Matching powers in a factorization for a sextic potential on the half-line

(a) A particle on the half-line x > 0, with ψ(0) = 0, has H = −d²/dx² + V with V = x⁶/4 + 3x⁴/2 − x²/4 (ħ²/2m = 1). E₀ is its lowest energy. Choose the factorization so as to cancel as much of V as possible. Does it give E₀ exactly?
(b) As in (a), with V = 9x⁶/4 + 9x⁴/2 − 21x²/4.
(c) As in (a), with V = 9x⁶ + 9x⁴ − 51x²/4.

Bounds are rounded outwards (lower ones down, upper ones up). Percentages come from the rounded numbers as printed.

(a) Writing ψ = xf(x) makes f a radial function in 3 dimensions, with ∇²f = f″ + 2f′/x and weight x².

For real W(x), integrating ‖f′ + Wf‖² by parts gives H = A†A + U, with A = d/dx + W and U = V + div W − W², where div W = W′ + 2W/x (it is enough to treat f that vanish near x = 0). As A†A ≥ 0, E₀ ≥ inf U, and a number lies under U if the difference can be written with no negative term. Take W = ax³ + bx, and cancel the coefficients in U of
  x⁶: 1/4 − a² = 0, take a = 1/2
  x⁴: 3/2 − 2ab = 3/2 − b = 0, so b = 3/2

With W = x³/2 + 3x/2,
  div W = 5x²/2 + 9/2 and W² = x⁶/4 + 3x⁴/2 + 9x²/4
  U = 9/2
is constant. A annihilates χ = exp(−∫W), and χ = e^(−x⁴/8 − 3x²/4) has finite energy. So E₀ = 9/2 exactly.

For comparison: take f = (1 + x²)φ with φ = e^(−3x²/2), so that f′/φ = −3x³ − x. Averaging over the normalized φ², ⟨xⁿ⁺²⟩/⟨xⁿ⟩ = (n + 3)/6, so ⟨x²⟩ = 1/2, ⟨x⁴⟩ = 5/12, ⟨x⁶⟩ = 35/72, ⟨x⁸⟩ = 35/48 and ⟨x¹⁰⟩ = 385/288. Then
  norm = ⟨x⁴ + 2x² + 1⟩ = 5/12 + 1 + 1 = 29/12
  kinetic = ⟨9x⁶ + 6x⁴ + x²⟩ = 35/8 + 5/2 + 1/2 = 59/8
  potential = ⟨x¹⁰/4 + 2x⁸ + 3x⁶ + x⁴ − x²/4⟩ = 385/1152 + 35/24 + 35/24 + 5/12 − 1/8 = 4081/1152
and E₀ ≤ (59/8 + 4081/1152)/(29/12) = 12577/2784 < 4.5177. That is too high by 0.39% of the zero-point energy (4.51).

(b) Take W = ax³ + bx, and cancel the coefficients in U of
  x⁶: 9/4 − a² = 0, take a = 3/2
  x⁴: 9/2 − 2ab = 9/2 − 3b = 0, so b = 3/2

With W = 3x³/2 + 3x/2,
  div W = 15x²/2 + 9/2 and W² = 9x⁶/4 + 9x⁴/2 + 9x²/4
  U = 9/2
is constant. A annihilates χ = exp(−∫W), and χ = e^(−3x⁴/8 − 3x²/4) has finite energy. So E₀ = 9/2 exactly.

For comparison: take f = (1 + 2x²)φ with φ = e^(−9x²/4), so that f′/φ = −9x³ − x/2. Averaging over the normalized φ², ⟨xⁿ⁺²⟩/⟨xⁿ⟩ = (n + 3)/9, so ⟨x²⟩ = 1/3, ⟨x⁴⟩ = 5/27, ⟨x⁶⟩ = 35/243, ⟨x⁸⟩ = 35/243 and ⟨x¹⁰⟩ = 385/2187. Then
  norm = ⟨4x⁴ + 4x² + 1⟩ = 20/27 + 4/3 + 1 = 83/27
  kinetic = ⟨81x⁶ + 9x⁴ + x²/4⟩ = 35/3 + 5/3 + 1/12 = 161/12
  potential = ⟨9x¹⁰ + 27x⁸ − 3x⁶/4 − 33x⁴/2 − 21x²/4⟩ = 385/243 + 35/9 − 35/324 − 55/18 − 7/4 = 136/243
and E₀ ≤ (161/12 + 136/243)/(83/27) = 13585/2988 < 4.5466. That is too high by 0.81% of the zero-point energy (5.75).

(c) Take W = ax³ + bx, and cancel the coefficients in U of
  x⁶: 9 − a² = 0, take a = 3
  x⁴: 9 − 2ab = 9 − 6b = 0, so b = 3/2

With W = 3x³ + 3x/2,
  div W = 15x² + 9/2 and W² = 9x⁶ + 9x⁴ + 9x²/4
  U = 9/2
is constant. A annihilates χ = exp(−∫W), and χ = e^(−3x⁴/4 − 3x²/4) has finite energy. So E₀ = 9/2 exactly.

For comparison: take f = (1 + 4x²)φ with φ = e^(−3x²), so that f′/φ = 2x − 24x³. Averaging over the normalized φ², ⟨xⁿ⁺²⟩/⟨xⁿ⟩ = (n + 3)/12, so ⟨x²⟩ = 1/4, ⟨x⁴⟩ = 5/48, ⟨x⁶⟩ = 35/576, ⟨x⁸⟩ = 35/768 and ⟨x¹⁰⟩ = 385/9216. Then
  norm = ⟨16x⁴ + 8x² + 1⟩ = 5/3 + 2 + 1 = 14/3
  kinetic = ⟨576x⁶ − 96x⁴ + 4x²⟩ = 35 − 10 + 1 = 26
  potential = ⟨144x¹⁰ + 216x⁸ − 123x⁶ − 93x⁴ − 51x²/4⟩ = 385/64 + 315/32 − 1435/192 − 155/16 − 51/16 = −431/96
and E₀ ≤ (26 − 431/96)/(14/3) = 295/64 < 4.61. That is too high by 1.4% of the zero-point energy (7.60).